The magnetization curve of the spin-(½, 3/2) Heisenberg asymmetric sawtooth chain

Each cell n ∈ ℤ has spins aₙ and bₙ of lengths ½ and 3/2 (ħ = 1), and

H = H₀ − h Sᶻ_total, with H₀ = Σₙ [aₙ·bₙ + 0.5 bₙ·aₙ₊₁ + 0.75 aₙ·aₙ₊₁].

Bound M, the ground state's Sᶻ per cell, for h ≥ 0.

Bounds on energies, M and h are rounded outwards (lower ones down, upper ones up). Widths come from the printed bounds.

Let e(h) be the ground-state energy per cell. At h = 1.5, the translates of

K = 0.25 a₁·b₁ + 0.75 a₂·b₂ + 0.25 b₁·a₂ + 0.25 b₂·a₃ + 0.5 a₁·a₂ + 0.25 a₂·a₃ − 1.25 aᶻ₂ − 0.25 aᶻ₃ − 0.25 bᶻ₁ − 1.25 bᶻ₂

add up to H. The lowest sectors of K begin at −2.593 for total Sᶻ = ½ (26 states), −2.9374 for 3/2 (20), −2.899 for 5/2 (12) and −2.715 for 7/2 (5). So e(1.5) ≥ −2.938.

Below, L ≤ e comes in the same way from clusters of up to seven spins, with the best added operator that cancels between translates. These are separate certificates, which are not printed, and L(1.5) = −2.91295 improves on the bound from K. A matrix-product state with ⟨H₀⟩ ≤ ε and magnetization m (both rounded safely) gives e ≤ U = ε − hm, rounded up. Reversing all spins shows that M ≥ 0 for h > 0. A ground state at h is a trial state at h′, so (h′ − h)M ≤ U(h) − L(h′), and the best h′ on each side gives the last column. A cluster certificate proves M = 2 for h > 3.812.

h | ε | m | U | L | proved M
0 | −1.41288 | 1 | −1.41288 | −1.41296 | within ±1.01
0.3 | −1.41288 | 1 | −1.71288 | −1.71295 | 0.99973 to 1.00006
0.6 | −1.41288 | 1 | −2.01288 | −2.01295 | 0.99986 to 1.00008
0.9 | −1.41288 | 1 | −2.31288 | −2.31295 | 0.99991 to 1.00012
1.2 | −1.41288 | 1 | −2.61288 | −2.61295 | 0.99993 to 1.00024
1.5 | −1.41288 | 1 | −2.91288 | −2.91295 | 0.999 to 1.022
1.8 | −1.1819 | 1.1294 | −3.2148 | −3.2194 | 1.00 to 1.34
2.1 | −0.7142 | 1.3744 | −3.6004 | −3.614 | 1.27 to 1.51
2.4 | −0.5086 | 1.4663 | −4.0277 | −4.051 | 1.37 to 1.55
2.7 | −0.4255 | 1.5 | −4.4755 | −4.502 | 1.43 to 1.60
3 | −0.2428 | 1.5639 | −4.9345 | −4.956 | 1.47 to 1.66
3.3 | 0.0038 | 1.6421 | −5.4151 | −5.431 | 1.53 to 1.76
3.6 | 0.3946 | 1.7549 | −5.923 | −5.941 | 1.64 to 1.89
3.9 | 1.3125 | 2 | −6.4875 | −6.4875 | 2

The trial energy −1.41288 − h exceeds L(0) by at most 0.00008 and L(1.5) by at most 0.00007, so 1 − 0.00008/h ≤ M ≤ 1 + 0.00007/(1.5 − h) in between. For 0.375 ≤ h ≤ 1.125, this keeps M within 0.99978 to 1.00019, where 1 is 1/2 of saturation. The trial state at h = 0 has, averaged over n, ⟨aᶻₙ⟩ = −0.299, ⟨bᶻₙ⟩ = 1.299, ⟨aₙ·bₙ⟩ = −1.192, ⟨bₙ·aₙ₊₁⟩ = −0.621 and ⟨aₙ·aₙ₊₁⟩ = 0.120.

At h = 0.9, the rows 0 and 1.5 give (−1.41296 + 2.31288)/0.9 ≤ M ≤ (−2.31288 + 2.91295)/0.6. That interval depends on the cluster (a run of sites in the order a₁, b₁, a₂, …) as follows. The row a₁…a₃ beats the −2.938 of K on the same cluster, because K has only simple weights and no other added operator.

best of up to three clusters of each length, by the sum of both L | L(0) | L(1.5) | M(0.9) | width, as a part of saturation | time
a₁b₁a₂ | −1.688 | −2.939 | 0.69 to 1.05 | 18% | 0.06 s
a₁…b₂ | −1.432 | −2.926 | 0.978 to 1.022 | 2.2% | 0.1 s
a₁…a₃ | −1.41371 | −2.914 | 0.9990 to 1.0019 | 0.15% | 0.2 s
a₁…b₃ | −1.41304 | −2.91299 | 0.99982 to 1.00019 | 0.019% | 1 s
first table (up to 7 spins) | −1.41296 | −2.91295 | 0.99991 to 1.00012 | 0.011% | 7 s

The rounded table can't prove an exactly flat plateau, but it limits how wide one can be. A state of magnetization M has ⟨H₀⟩ ≥ L + hM for every row of the first table. To be a ground state it must lie at or below every trial energy, which is possible only between the fields listed here for chosen values of M.

M | ⟨H₀⟩ ≥ | lowest h | highest h
0 | −1.41296 | 0 | (−1.41288 + 1.41296)/1 ≤ 0.01
1 | −1.41295 | 0 | (−1.1819 + 1.41295)/(1.1294 − 1) ≤ 1.79